Particular solutions in a convex heptagon

The vertices are A(2, 0), B(4, 1), C(4, 3), D(3, 4), E(1, 4), F(0, 2) and G(0, 1), anticlockwise. Enclose the lowest eigenvalues of the continuum −∇² with hard walls.

Bounds are rounded outwards (lower ones down, upper ones up), and the relative error ε is rounded up.

In polar coordinates about a corner, with θ = 0 on the next side and continuous across the polygon, write [ν] = J_ν(1.21r) sin νθ. If ν is a multiple of 180°/angle, this vanishes on both adjacent sides. The sum u of the terms below solves −∇²u = 1.21²u exactly, and is fitted to be small on the walls. Every fit starts from an accurate finite-element estimate of the level.

corner | angle | terms | r, θ at (2, 2) | value there
A | 126.87° | 1.63[1.419] + 3.47[2.838] | 2.000, 63.4° | 0.8679
B | 116.57° | 0.93[1.544] − 1.67[3.088] | 2.236, 63.4° | 0.5831
C | 135° | 1.09[4/3] + 0.08[8/3] + 0.78[4] | 2.236, 71.6° | 0.4731
D | 135° | 1.84[4/3] − 0.48[8/3] + 4.94[4] | 2.236, 63.4° | 0.4448
E | 116.57° | −0.4[1.544] + 3.15[3.088] | 2.236, 53.1° | 0.0004
F | 153.43° | −0.46[1.173] + 2.23[2.346] − 1.03[3.519] | 2.000, 90.0° | −0.5581
G | 116.57° | −1.08[1.544] − 4.01[3.088] | 2.236, 53.1° | −0.8117

side | u at its midpoint, corner by corner | proved bound on its size along the side
AB | 0.3019 + 0.2028 + 0.1773 + 0.7440 − 1.4094 = 0.0166 | 0.020
BC | 1.366 + 0.961 − 1.337 + 0.132 − 1.100 = 0.022 | 0.027
CD | 1.164 − 0.161 − 0.607 − 0.872 + 0.506 = 0.030 | 0.031
DE | −0.254 − 0.646 + 0.321 − 1.013 + 1.615 = 0.023 | 0.037
EF | −1.320 − 0.035 + 0.044 + 0.997 + 0.338 = 0.024 | 0.037
FG | −0.400 + 0.557 − 0.600 + 0.257 + 0.246 = 0.060 | 0.061
GA | 0.654 − 0.281 − 2.075 + 1.312 + 0.416 = 0.026 | 0.042

On the disc of radius 1.75 about (2, 2), the angular mean of u is 1.000 J₀(1.21r), whose square integrates to 1.000²π×1.75²(J₀² + J₁²), with J₀ = 0.157 and J₁ = 0.566 at the rim. So ‖u‖ ≥ 1.82. Then ε = (wall maximum)√area/‖u‖ ≤ 0.061√12.5/1.82 ≤ 0.12, and Moler–Payne puts a level between 1.21²/(1 ± ε), in [1.30, 1.67]. It is λ₁, since finite elements prove λ₂ ≥ 3.61. Longer sums, with the wavenumber refitted, give:

terms | relative error ε | lower | upper | time
24 | 0.019 | 1.464 | 1.522 | 0.3 s
32 | 0.00055 | 1.4918 | 1.4936 | 0.4 s
40 | 6.9×10⁻⁵ | 1.49258 | 1.49280 | 0.5 s
48 | 4.8×10⁻⁶ | 1.492680 | 1.492696 | 0.6 s

With one corner left out and all 40 terms placed at the others, ε is 0.013 without C (ν = 4/3), 0.013 without D (ν = 4/3), 0.013 without F (ν = 1.173), 0.012 without A (ν = 1.419), 0.0073 without B (ν = 1.544), 0.0073 without E (ν = 1.544) and 0.0050 without G (ν = 1.544).

Higher levels are enclosed in the same way, and numbered by finite-element bounds on their neighbours.

level | the one before ≤ | the next ≥ | ε, 48 terms | enclosure
2 | 1.50 | 3.86 | 2.8×10⁻⁵ | 3.64749 to 3.64771
3 | 3.65 | 6.43 | 1.3×10⁻⁵ | 3.90122 to 3.90133
4 | 3.91 | 6.78 | 5.0×10⁻⁵ | 6.52876 to 6.52942